Raising a lower bound a few pairs of Majorana operators at a time: the out-of-plane π electrons of lithium acetylide with its Li–C2–C3 angle at 125°

Lithium acetylide (C₂HLi, SMILES [Li]C#C, with its heavy atoms numbered from the left), with its Li–C2–C3 angle set to 125°. Bond lengths in Å: C2–C3 1.21. We keep 2 electrons in 3 localized RHF/6-31G orbitals, and freeze the other 14. Filled in the mean field: 1 = π(C2–C3). Empty: 2 = p(Li), 3 = π*(C2–C3).

Let a_p and b_p remove an up and a down electron from orbital p, and E_pq = a_p†a_q + b_p†b_q. Then H = Σ h_pq E_pq + ½ Σ (pq|rs) (E_pq E_rs − δ_qr E_ps) is defined by these rounded integrals, with h_pq = h_qp and (pq|rs) = (qp|rs) = (rs|pq). Any others are set to zero. That can drop small repulsion integrals. With that and the rounding, this H is only a model of the active space. Energies are in millihartree.
h11 = −787, h22 = −261, h33 = −423, h12 = 54, h13 = 8, h23 = −44
(11|11) = 453, (11|22) = 185, (11|33) = 471, (22|22) = 213, (22|33) = 188, (33|33) = 519
(12|12) = 14, (13|13) = 133, (23|23) = 8
(11|12) = −54, (11|13) = −8, (11|23) = 4, (22|12) = 6, (22|13) = 18, (22|23) = −2, (33|12) = −59, (33|13) = 18, (33|23) = −2
(12|13) = 6, (13|23) = −30

Number the spin orbitals so that c_p = a_p and c_(p+3) = b_p. Take the Majorana operators x_j = c_j† + c_j and w_j = c_j† − c_j, the second without its usual factor of i, to keep everything real. They all anticommute, and x_j† = x_j, w_j† = −w_j, x_j² = 1 and w_j² = −1. The occupation of spin orbital j is (1 − x_j w_j)/2. Then H is the average of this sum and its image under the exchange of up and down, j ↔ j + 3:
−408.25 − 22 x1w1 + 14 x1w2 − 31 x1w3 − 14 w1x2 + 31 w1x3 − 207.5 x2w2 + 45 x2w3 − 45 w2x3 − 425 x3w3 + 85.5 x1w1x2w2 − x1w1x2w3 + x1w1w2x3 + 169 x1w1x3w3 + 113.25 x1w1x4w4 − 27 x1w2x4w4 − 4 x1w3x4w4 + 27 w1x2x4w4 + 4 w1x3x4w4 + 92.5 x1w1x5w5 + 2 x1w1x5w6 − 2 x1w1w5x6 + 235.5 x1w1x6w6 + 9 x1x2w2w3 − 14.5 x1w2x3w3 + 3.5 x1w2x4w5 + 3 x1w3x4w5 − 7 x1w2w4x5 − 3 w1x3x4w5 + 3 x1w2x5w5 − 29.5 x1w2x6w6 + 33.25 x1w3x4w6 − 3 x1w3w4x5 − 66.5 x1w3w4x6 + 9 x1w3x5w5 − 15 x1w3x5w6 + 15 x1w3w5x6 + 9 x1w3x6w6 − 9 w1x2w2x3 + 14.5 w1x2x3w3 + 3.5 w1x2w4x5 + 3 w1x3w4x5 − 3 w1x2x5w5 + 29.5 w1x2x6w6 + 33.25 w1x3w4x6 − 9 w1x3x5w5 + 15 w1x3x5w6 − 15 w1x3w5x6 − 9 w1x3x6w6 + 90 x2w2x3w3 + 53.25 x2w2x5w5 − x2w3x5w5 + w2x3x5w5 + 94 x2w2x6w6 + 2 x2w3x5w6 − 4 x2w3w5x6 − x2w3x6w6 + 2 w2x3w5x6 + w2x3x6w6 + 129.75 x3w3x6w6

E₀ is the lowest energy of this finite-basis H for N↑ = 1 up and N↓ = 1 down electrons. ⟨H⟩ is linear in the moments, the expectation values of products of Majorana operators. As H is real, we can take the state to be real. Then products that are minus their own adjoint have moment zero, and so do those that change N↑ by an odd number. We also average the state over the exchange, so that images have the same moment. Minimizing ⟨H⟩ over all values of the moments that meet a chosen set of necessary conditions is a semidefinite program, and gives a lower bound (the moment or sum-of-squares hierarchy, or bootstrap).

The conditions that we impose are:
- Box bounds: every moment is within ±1.
- The square O†O has ⟨O†O⟩ ≥ 0 for every real combination O of the operators in a chosen basis, so that their moment matrix ⟨A†B⟩ is positive semidefinite. The basis can hold 1 and any product of two Majorana operators. The matrix has two blocks: mixed, for those that change N↑ by one, and same-spin, for the others. A moment enters the program when it first appears in H or in a condition, so a larger basis can bring new unknowns. So we test a candidate on the known part of its matrix, leaving out the operators whose products with it are new moments.
- Sum rules: ⟨(2N↑ − 2)P⟩ = ⟨(2N↓ − 2)P⟩ = 0 for every operator P that the basis can hold, where 2N↑ = 3 − x1w1 − x2w2 − x3w3 and 2N↓ = 3 − x4w4 − x5w5 − x6w6.

This H is small enough to diagonalize, so we do that first. To make a trial state, we take the main kets of the exact lowest state, and optimize and round their amplitudes. This trial state, which we don't normalize, gives an upper bound. Its kets give the occupations of the spin orbitals, whose creators stand in that order.
ψ = 200|100100⟩ − 33|001001⟩ − 4|001010⟩ − 4|010001⟩ − 3|010010⟩ − 2|010100⟩ − 2|100010⟩ + |001100⟩ + |100001⟩
Its energy is U ≈ −1143.589, and its correlation energy, counted from its first ket, is 23. By the gap we mean U minus the lower bound, and by a gain or loss a rise or fall of the lower bound. We also use E₀ to judge our progress and decide when to stop.

We start with these operators in the basis:
Block same-spin: 1, x1w1, x2w2, x3w3, x4w4, x5w5, x6w6
The bound is then −1612.

At each step we look for single operators or small groups that would rule out the current minimizer, and shortlist them, mainly by cheap estimates that use ψ. We try each candidate by solving again, and keep the one that raises the bound most per operator. Those that we show or work through are picked afterwards: the winner, and a sample that favours large gains and violations. Choices are made before rounding, and ties or very near ties are broken arbitrarily. Gains, losses and computed bounds follow from the rounded gaps, so a very small gain or loss shows as zero. Moments, matrix entries, weights and other diagnostics are each rounded from unrounded values, so they can disagree in the last digits, or show as zero when small. Numbers are computed in floating point unless they are called proved. Proved bounds are rounded outwards, and the windows between them come from the printed numbers, as do percentages. By the minimizer we mean the optimal moments, taken near their analytic centre if they aren't unique.

In tables, O combines the new operators, and perhaps some already in the basis, so that its square has a negative average at the minimizer.

Steps 1 to 3, showing only what we keep:
step | gap | add | O | ⟨O†O⟩ | in ψ | gain
1 | 468 | x2w3 | x1w1 + x2w3 + 1 | −3.0 | 1.1 | 85
2 | 383 | x1w2 | x1w2 − x3w3 − x4w4 | −3.0 | 1.0 | 89
3 | 294.4 | w1x2 | w1x2 − x5w5 + x6w6 | −3.0 | 1.1 | 43.9

The dual solution is a certificate: it writes ⟨H⟩ as the bound plus nonnegative terms, such as weighted squares. A term's slack is its value in ψ, so the slacks add up to the gap and show where the bound, or ψ, falls short. In a tight certificate, an operator's square can therefore have a large weight only if the operator nearly annihilates ψ. A certificate's split into squares isn't unique, so squares that we quote in different places can come from different splits.

Step 4. The gap is 250.5. We try 27 candidates, and show 9.
The off-diagonal moments that lower the minimizer's energy most, relative to ψ, are ⟨x1w3w4x6⟩ = 1 (0.32 in ψ; coefficient −66.5 in ⟨H⟩, counting every term with this moment), ⟨x1w3x4w6⟩ = −1 (−0.32 in ψ; coefficient 33.25 in ⟨H⟩) and ⟨w1x3w4x6⟩ = −1 (−0.32 in ψ; coefficient 33.25 in ⟨H⟩).
add | O | ⟨O†O⟩ | in ψ | gain
w1x3 | x4w4 + 0.7 w1x3 + 0.7 | −0.77 | 0.65 | 11.7
w1x3, w2x3, x4w6 | x4w6 − 0.9 x2w3 + 0.8 w2x3 − 0.5 w1x3 | −3.2 | 1.0 | 73.9
w2x3, x4w6, w4x6 | x2w3 − w2x3 − 0.6 x4w6 + 0.6 w4x6 | −3.3 | 1.5 | 90.7
w2x3, w4x6 | x2w3 − w2x3 + w4x6 | −2.9 | 1.1 | 51.0
w2w3 | x3w3 − 0.8 x2w3 + 0.8 w2w3 − 1 | −0.28 | 0.087 | 4.3
x4w6 | x4w6 − 0.6 x1w1 − 0.6 w1x2 − 0.6 x2w3 | −1.6 | 2.0 | 21.0
w4x6 | w4x6 + 0.6 x1w1 + 0.6 w1x2 + 0.6 x2w3 | −1.6 | 2.0 | 21.0
x5w6 | x2w3 + x5w6 + 0.8 x1w1 + 0.8 | −0.51 | 2.0 | 1.1
x1x6, w3w4, w3w5 | x1x6 + 0.7 w3w4 − 0.7 w3w5 | −0.82 | 1.5 | 13.4
We keep w2x3, x4w6 and w4x6. To see why w2x3 and x2w3 go together, note that w2x3|100100⟩ = x2w3|100100⟩. So this ket of ψ is annihilated by w2x3 − x2w3. Its square averages to 0.11 in ψ, against 1.0 for w2x3 alone. The new certificate has w2x3 in the square of w2x3 − x2w3 − 0.36 x1w1 + 0.24 x4w6 + …, with weight 31, and its cross terms with w2x3 supply all of the coefficient 15 of ⟨x1w3w5x6⟩ in ⟨H⟩.

Step 5. The gap is 159.8. We try 24 candidates, and show 9.
Terms with most slack, taking at most one from each block: 67(1 − ⟨x1w3w4x6⟩) has 45; 33(1 + ⟨x1w3x4w6⟩) has 23.
(a) The minimizer has ⟨x1w2x4w5⟩ = −1 (−0.03 in ψ; coefficient 3.5 in ⟨H⟩) and ⟨x2w2⟩ = 0.93. For O = x4w5 + 0.7 x1w2 − 0.7 x4x5,
⟨O†O⟩ = 1.98 + 1.4⟨x1w2x4w5⟩ − 1.4⟨x2w2⟩ = 1.98 − 1.40 − 1.30 = −0.72, against 0.54 in ψ.
Adding x4x5 and x4w5 would bring in the new moments ⟨x1w2x5w6⟩ and ⟨x1w2w5x6⟩, and constrain ⟨x1w2w4x5⟩ and ⟨x1w2x4w5⟩, whose box-bound terms have slack 7 + 3 = 10. They gain 23.5, and separately they gain 4.9 and 3.6.
(b) The minimizer has ⟨x1w2x5w5⟩ = −0.67 (0.02 in ψ; coefficient 3 in ⟨H⟩), ⟨x1w3x4w5⟩ = −0.44 (−0.04 in ψ; coefficient 3 in ⟨H⟩) and ⟨x1x2w2w3⟩ = 0.08. For O = x1w2 − 0.8 x1x2 + 0.5 x5w5 + 0.3 x4w6,
⟨O†O⟩ = 1.98 − 1.6⟨x2w2⟩ + ⟨x1w2x5w5⟩ + 0.6⟨x1w3x4w5⟩ + 0.3⟨x1x2w2w3⟩ = 1.98 − 1.49 − 0.67 − 0.26 + 0.02 = −0.42, against 0.38 in ψ.
Adding x1x2 gains 18.9.
Gains from other candidates: w1x3 → 17.6; x4w5 → 3.6; x4x6 → 14.4; w4w6 → 14.4; x5w6 → 4.3; w5x6 → 4.3; x1x5, x2w4 and w2w4 → 4.2.
We keep x1x2. Note that x1x2|100100⟩ = x1w2|100100⟩. So this ket of ψ is annihilated by x1x2 − x1w2. Its square averages to 0.003 in ψ, against 1.0 for x1x2 alone. The new certificate has x1x2 in the square of x6w6 + 0.92 x4w4 + 0.85 x1w1 + 0.59 x1x2 − 0.33 x1w2 + 0.14 x2w3 + …, with weight 49, and its cross terms with x1x2 supply −7.9 of the coefficient −31 of ⟨x1w3⟩ in ⟨H⟩.

Step 6. The gap is 140.9. We try 23 candidates, and show 8.
Off the diagonal, the energy is lowered most by ⟨x1w3w4x6⟩ = 1 (0.32 in ψ; coefficient −66.5 in ⟨H⟩), ⟨x1w3x4w6⟩ = −1 (−0.32 in ψ; coefficient 33.25 in ⟨H⟩) and ⟨w1x3w4x6⟩ = −1 (−0.32 in ψ; coefficient 33.25 in ⟨H⟩).
The minimizer has ⟨w1x3w4x6⟩ = −1 (−0.32 in ψ; coefficient 33.25 in ⟨H⟩), ⟨w1x2x3w3⟩ = −0.04, ⟨w1x3x5w6⟩ = −0.16, ⟨w1x3w5x6⟩ = 0.16 and ⟨x2w2x3w3⟩ = 0.94. For O = w4x6 + 0.9 w1x3 + 0.8 x2w3 − 0.8 w2x3,
⟨O†O⟩ = 3.09 + 1.8⟨w1x3w4x6⟩ + 1.6⟨w1x3x5w6⟩ − 1.6⟨w1x3w5x6⟩ − 1.44⟨w1x2x3w3⟩ − 1.28⟨x2w2x3w3⟩ = 3.09 − 1.80 − 0.26 − 0.26 + 0.06 − 1.20 = −0.37, against 1.3 in ψ.
Adding w1x3 would constrain ⟨x1w3w4x6⟩ and ⟨w1x3w4x6⟩, whose box-bound terms have slack 45 + 23 = 68. It gains 6.2.
Other candidates:
add | O | ⟨O†O⟩ | in ψ | gain
w1x3, w1w3 | w1x3 − 0.7 w1w3 − 0.7 x4w6 | −0.82 | 0.21 | 92.3
x1x3, x1w3 | x1w3 − 0.7 x1x3 + 0.7 x4w6 | −0.82 | 0.21 | 92.3
x4w5 | x1w2 − 0.7 x1x2 + 0.7 x4w5 | −0.74 | 0.54 | 9.5
x4x6 | x4w6 − 0.9 x4x6 − 0.8 x2w3 + 0.8 w2x3 | −0.42 | 0.17 | 8.3
x5w6 | x2w3 − w2x3 + x5w6 | −2.9 | 1.1 | 4.1
w5x6 | x2w3 − w2x3 − w5x6 | −2.9 | 1.1 | 4.1
x1x5, x1w5, w2w4 | x1x5 − 0.7 x1w5 + 0.7 w2w4 | −0.74 | 0.54 | 4.5
We keep w1x3 and w1w3. Note that w1x3|100100⟩ = w1w3|100100⟩. So this ket of ψ is annihilated by w1x3 − w1w3. Its square averages to 0.11 in ψ, against 1.0 for w1x3 alone. The new certificate has w1x3 in the square of w1x3 − 0.96 w1w3 + 0.29 x2w3 − 0.2 x4w6 + …, with weight 165, and its cross terms with w1x3 supply all of the coefficient −66.5 of ⟨x1w3w4x6⟩ in ⟨H⟩.

Step 7. The gap is 48.6. We try 22 candidates, and show 9.
Terms with most slack: 33(1 + ⟨x1w3x4w6⟩) has 23; 7.0(1 − ⟨x1w2w4x5⟩) has 7.
(a) The minimizer has ⟨x2w3w5x6⟩ = 1 (−0.01 in ψ; coefficient −4 in ⟨H⟩), ⟨w2x3w5x6⟩ = −1 (0.01 in ψ; coefficient 2 in ⟨H⟩) and ⟨x2w2x3w3⟩ = 0.94. For O = x2w3 − w2x3 − w5x6,
⟨O†O⟩ = 3 − 2⟨x2w2x3w3⟩ − 2⟨x2w3w5x6⟩ + 2⟨w2x3w5x6⟩ = 3.00 − 1.88 − 2.00 − 2.00 = −2.88, against 1.1 in ψ.
Adding w5x6 would bring in the new moments ⟨x1w2w5x6⟩ and ⟨w1x2w5x6⟩, and constrain ⟨x2w3w5x6⟩ and ⟨w2x3w5x6⟩, whose box-bound terms have slack 4.0 + 2.0 = 6.0. It gains 4.0.
(b) The minimizer has ⟨x1w2w4x5⟩ = 1 (0.03 in ψ; coefficient −7 in ⟨H⟩) and ⟨x2w2⟩ = 0.98. For O = w2x5 + 0.7 x1w4 − 0.7 w2w5,
⟨O†O⟩ = 1.98 − 1.4⟨x1w2w4x5⟩ − 1.4⟨x2w2⟩ = 1.98 − 1.40 − 1.37 = −0.79, against 0.54 in ψ.
Adding x1w4, w2x5 and w2w5 would constrain ⟨x1w2w4x5⟩, whose box-bound term has slack 6.8. They gain 5.5.
Gains from other candidates: x1w3 → 22.3; x5w6 → 4.0; x5w6 and w5x6 → 8.0; x1x4, x1w4 and w2x5 → 4.5; x1w4, x2x5 and w2x5 → 5.5; x1x5, x1w5 and w2x4 → 2.8; x1x5, x2w4 and w2w4 → 5.5.
We keep x1w3.

Step 8. The gap is 26.30. We try 22 candidates, and show 10.
Terms with most slack: 7.0(1 − ⟨x1w2w4x5⟩) has 7; 4.0(1 − ⟨x2w3w5x6⟩) has 4.0.
Off the diagonal, the energy is lowered most by ⟨x1w2w4x5⟩ = 1 (0.03 in ψ; coefficient −7 in ⟨H⟩), ⟨x2w3w5x6⟩ = 1 (−0.01 in ψ; coefficient −4 in ⟨H⟩), ⟨x1w2x4w5⟩ = −1 (−0.03 in ψ; coefficient 3.5 in ⟨H⟩) and ⟨w1x2w4x5⟩ = −1 (−0.03 in ψ; coefficient 3.5 in ⟨H⟩).
The minimizer has ⟨x1w2w4x5⟩ = 1 (0.03 in ψ; coefficient −7 in ⟨H⟩) and ⟨x2w2⟩ = 0.97. For O = w2x5 + 0.7 x1w4 − 0.7 w2w5,
⟨O†O⟩ = 1.98 − 1.4⟨x1w2w4x5⟩ − 1.4⟨x2w2⟩ = 1.98 − 1.40 − 1.36 = −0.78, against 0.54 in ψ.
Adding x1w4, w2x5 and w2w5 would constrain ⟨x1w2w4x5⟩, whose box-bound term has slack 6.8. They gain 5.04.
Other candidates:
add | O | ⟨O†O⟩ | in ψ | gain
x4w5 | x1w2 − 0.7 x1x2 + 0.7 x4w5 | −0.78 | 0.54 | 9.42
w4x5 | x1w2 − 0.7 x1x2 − 0.7 w4x5 | −0.78 | 0.54 | 10.16
x5w6 | x2w3 − w2x3 + x5w6 | −2.8 | 1.1 | 4.02
x5w6, w5x6 | x2w3 − w2x3 + x5w6 − w5x6 | −7.6 | 0.27 | 8.24
w5x6 | x2w3 − w2x3 − w5x6 | −2.8 | 1.1 | 4.07
x1w4, w1w4, w2x5 | x1w4 + 0.7 w1w4 + 0.7 w2x5 | −0.69 | 0.62 | 3.92
x1w4, x2x5, w2x5 | w2x5 + 0.7 x1w4 − 0.7 x2x5 | −0.78 | 0.54 | 5.04
x1x5, x1w5, w2w4 | x1x5 − 0.7 x1w5 + 0.7 w2w4 | −0.78 | 0.54 | 5.04
x1x5, w1x5, w2w4 | x1x5 + 0.7 w1x5 + 0.7 w2w4 | −0.69 | 0.62 | 3.92
We keep w4x5.

Step 9. The gap is 16.14. We try 22 candidates, and show 8.
Terms with most slack: 4.0(1 − ⟨x2w3w5x6⟩) has 4.0; 3.5(1 + ⟨x1w2x4w5⟩) has 3.4.
Off the diagonal, the energy is lowered most by ⟨x2w3w5x6⟩ = 1 (−0.01 in ψ; coefficient −4 in ⟨H⟩), ⟨x1w2x4w5⟩ = −1 (−0.03 in ψ; coefficient 3.5 in ⟨H⟩) and ⟨x2w3x5w6⟩ = −1 (0.01 in ψ; coefficient 2 in ⟨H⟩).
add | O | ⟨O†O⟩ | in ψ | gain
x4w5 | x1w2 − 0.7 x1x2 + 0.7 x4w5 | −0.79 | 0.54 | 3.03
x5w6 | x2w3 − w2x3 + x5w6 | −2.8 | 1.1 | 4.35
x5w6, w5x6 | x2w3 − w2x3 + x5w6 − w5x6 | −7.7 | 0.27 | 9.33
w5x6 | x2w3 − w2x3 − w5x6 | −2.8 | 1.1 | 4.23
x1w5, x2x4, w2x4 | w2x4 + 0.7 x1w5 − 0.7 x2x4 | −0.79 | 0.54 | 2.73
x2x5, x2w5, w3x6 | x2w5 − 0.7 x2x5 + 0.7 w3x6 | −0.79 | 0.59 | 3.11
x2x5, w2x5, x3w6 | w2x5 − 0.7 x2x5 + 0.7 x3w6 | −0.79 | 0.59 | 3.11
x2w5, w2w5, w3x6 | x2w5 − 0.7 w2w5 + 0.7 w3x6 | −0.79 | 0.59 | 3.11
We keep x5w6 and w5x6. The new certificate has x5w6 in the square of w1w3 − 0.66 w1x3 + 0.42 x1w3 − 0.1 x5w6 + 0.1 w2x3 + …, with weight 106, and its cross terms with x5w6 supply −2.0 of the coefficient −4 of ⟨x2w3w5x6⟩ in ⟨H⟩.

Step 10. The gap is 6.81. We try 22 candidates, and show 8.
Terms with most slack: 3.5(1 + ⟨x1w2x4w5⟩) has 3.4; the square of x3w3 + 0.99 x6w6 + 0.94 w1w3 + 0.76 x1x2 + … with weight 24 has 1.6.
(a) The minimizer has ⟨w2x3w5x6⟩ = −1.00 (0.01 in ψ; coefficient 2 in ⟨H⟩) and ⟨x2w2⟩ = 0.99. For O = w5x6 + 0.7 w2x3 − 0.7 x5x6,
⟨O†O⟩ = 1.98 + 1.4⟨w2x3w5x6⟩ − 1.4⟨x2w2⟩ = 1.98 − 1.40 − 1.39 = −0.81, against 0.59 in ψ.
Adding x5x6 would bring in the new moments ⟨x1x2x5x6⟩ and ⟨w1w3x5x6⟩. It gains 0.02. The new minimizer satisfies this square mainly by moving ⟨w2x3w5x6⟩ from −1.00 to −0.12.
(b) The minimizer has ⟨x1w2x4w5⟩ = −1 (−0.03 in ψ; coefficient 3.5 in ⟨H⟩). For O = x1w2 − 0.7 x1x2 + 0.7 x4w5,
⟨O†O⟩ = 1.98 − 1.4⟨x2w2⟩ + 1.4⟨x1w2x4w5⟩ = 1.98 − 1.39 − 1.40 = −0.81, against 0.54 in ψ.
Adding x4w5 would constrain ⟨x1w2x4w5⟩, whose box-bound term has slack 3.4. It gains 3.41.
Gains from other candidates: w1w2 → 0.83; x2x3 → 0.03; w5w6 → 0.02; x1x5, x1w5 and w2x4 → 2.89; x1w5, w1w5 and w2x4 → 2.12; x1w5, x2x4 and w2x4 → 2.89.
We keep x4w5.

Step 11. The gap is 3.40. We try 12 candidates.
Terms with most slack: the square of x3w3 + x6w6 + 0.77 w1w3 − 0.76 + … with weight 21 has 1.5.
Off the diagonal, the energy is lowered most by ⟨x1w3x4w6⟩ = −0.37 (−0.32 in ψ; coefficient 33.25 in ⟨H⟩), ⟨x1w3w4x6⟩ = 0.341 (0.321 in ψ; coefficient −66.5 in ⟨H⟩) and ⟨x1w2w4x5⟩ = 0.17 (0.03 in ψ; coefficient −7 in ⟨H⟩).
As a check, we then solve for each operator not yet in block same-spin, with these gains: x1x3 → 0.58; w1w2 → 0.47; x2x3 → 0.03; w2w3 → 0.03; x4x5 → 0.00; x4x6 → 0.58; w4w5 → 0.46; w4w6 → 0.00; x5x6 → 0.02; w5w6 → 0.02.
The best of these is also the best of our candidates. We keep x1x3. Note that x1x3|100100⟩ = x1w3|100100⟩. So this ket of ψ is annihilated by x1x3 − x1w3. Its square averages to 0.11 in ψ, against 1.0 for x1x3 alone. The new certificate has x1x3 in the square of x1x3 − 0.98 x1w3 + 0.32 w1w3 − 0.26 w1x3 + …, with weight 110.

If a square averages to −v at the minimizer, forcing it up to zero should raise the bound by about kv²/2, where k is its stiffness. A new operator often gains more than that, since it allows other squares too. One extra solve gives the stiffness of every square: 1/k = gᵀ(∇²Φ)⁻¹g, where g is the gradient of that average with respect to the independent moments, and Φ = −μ Σ log det is the interior-point solver's barrier, summed over the blocks and scalar inequalities, at the central path's point with μ = gap/200. These estimates can be a poor guide, so we leave them out at steps where box bounds account for much of the gap, and out of a step's table, or its set of worked examples, if that has an estimate far above the gap.

Step 12. The gap is 2.816. We try 10 candidates, and show 7.
add | lowest eigenvector of the enlarged matrix | eigenvalue −v | eigenvector's square in ψ | k | kv²/2 | gain
w1w2 | 0.7 w1x2 − 0.5 w1w2 + 0.4 w4x5 + 0.3 x4w5 + … | −0.030 | 0.021 | 61 | 0.027 | 0.258
x2x3 | 0.6 w2x3 − 0.4 x2x3 − 0.3 x5w6 + 0.3 w5x6 + … | −0.016 | 0.029 | 24 | 0.003 | 0.020
w2w3 | 0.6 x2w3 − 0.4 w2w3 − 0.3 w5x6 + 0.3 x5w6 + … | −0.016 | 0.029 | 20 | 0.003 | 0.016
w4w5 | 0.7 w4x5 − 0.6 w4w5 + 0.4 w1x2 + 0.3 x1w2 + … | −0.030 | 0.019 | 64 | 0.029 | 0.254
x5x6 | 0.6 w5x6 − 0.4 x5x6 − 0.3 x2w3 + 0.3 w2x3 + … | −0.016 | 0.029 | 23 | 0.003 | 0.014
w5w6 | 0.6 x5w6 − 0.4 w5w6 − 0.3 w2x3 + 0.3 x2w3 + … | −0.016 | 0.029 | 20 | 0.003 | 0.011
w1w4, x2x5, x2w5 | 0.7 x2x5 − 0.7 x2w5 + 0.1 w1w4 | −0.013 | 0.018 | 360 | 0.030 | 0.025
We keep w1w2. Note that w1w2|100100⟩ = w1x2|100100⟩. So this ket of ψ is annihilated by w1w2 − w1x2. Its square averages to 0.003 in ψ, against 1.0 for w1w2 alone. The new certificate has w1w2 in the square of w1x2 − w1w2 − 0.61 x1x2 + 0.61 x1w2 + …, with weight 76.

Step 13. The gap is 2.558. We try 4 candidates.
Gains from some candidates: x2x3 → 0.020; w2w3 → 0.020; x5x6 → 0.014; w5w6 → 0.014.
A larger group can help where its members can't. So when progress is slow, we may also add many of a block's operators at once, and repeatedly drop those that the certificate needs least. Of the groups along the way that are small enough for one step (never over 14) and keep over 15% of the gain that the pruning starts with, we take the one that gains most per operator. Blocks that lack fewer than four operators are left out. A dash means that the operators added gain too little to be worth pruning, or that pruning left no such group.
block | missing operators | gain from all | group left by pruning | its gain | per operator
same-spin | 8 | 0.302 | w2w3, x5x6 | 0.242 | 0.121
mixed | 36 | 2.553 | x1x4, w1w4, x2x5, x2w5, w2x5, w2w5, x3x6, x3w6, w3w6 | 2.299 | 0.255
We keep x1x4, w1w4, x2x5, x2w5, w2x5, w2w5, x3x6, x3w6 and w3w6.

With 25 operators added, the bound is −1143.848 and the gap is 0.259. We stop here to keep the program small.

Gains from completing one block: same-spin → 0.162; mixed → 0.254.
Putting every allowed operator into the basis would leave a gap of 0.005.

A cheaper search takes the candidate with the highest score per operator at each step, without trying the others. Let −v be the lowest eigenvalue that the candidate's block would have at the minimizer, and s the average in ψ of that eigenvector's square. From the same start, each score picks up to 13 operators, and stops sooner if it finds no candidate that fits. These are its picks, and the gap after each:
By the violation v: x1w2 → 385; x4w6 → 344; w2x3 → 256.6; w1x2 → 229.5; x2w3 → 199.5; w4x6 → 159.8; x5w6 → 155.5; w5x6 → 151.5; x1w3 → 134.2; w2w3 → 132.9; w4w6 → 50.9; w1x3 → 27.65; x4w5 → 21.78.
By the relative violation v/(v + s): x1w2 → 385; x1x2 → 383; w1x2 → 348; x1w3 → 231.4; w1w3 → 223.7; w1x3 → 210.4; x4w6 → 120.0; w4x6 → 92.3; x1x3 → 91.4; x5w6 → 59.5; w5x6 → 25.36; x2w3 → 21.26; w2x3 → 17.20.
By their product v²/(v + s): x1w2 → 385; x2w3 and w2x3 → 270.8; x4w6 → 224.5; w4x6 → 183.2; w1x2 → 159.8; x5w6 and w5x6 → 151.5; x1w3 → 134.2; x4x6 → 60.1; w1x3 → 27.82; w4x5 and w4w5 → 6.61.
The search above left 6.81 after 13 operators.

The sum-of-squares certificate for the conditions that we chose, rounded to rational numbers and verified in exact arithmetic, proves E₀ ≥ −1143.848. These are some of its main squares:
weight | operator | slack
161 | x1w3 − 0.97 x1x3 − 0.24 x3w3 − 0.22 x1w1 + … | 0.163
98 | w1w2 − w1x2 − 0.31 x6w6 − 0.3 x4w4 + … | 0.022
41 | x3w6 − 0.53 x3x6 − 0.53 w3w6 − 0.17 x1x4 + … | 0.040
25 | x2x5 − 0.94 x2w5 − 0.94 w2x5 + 0.87 w2w5 + … | 0.005
6.0 | w2w5 − 0.5 x2w5 − 0.5 w2x5 + 0.28 x1x4 + … | 0.008
4.7 | x1x4 − w1w4 − 0.81 x3x6 + 0.81 w3w6 | 0.016

With the trial state, we have proved −1143.848 ≤ E₀ ≤ −1143.589, a window of 0.259, or 1.1% of ψ's correlation energy. Our earlier diagonalization gave E₀ ≈ −1143.595, so the lower bound is off by 0.253 and the upper by 0.006.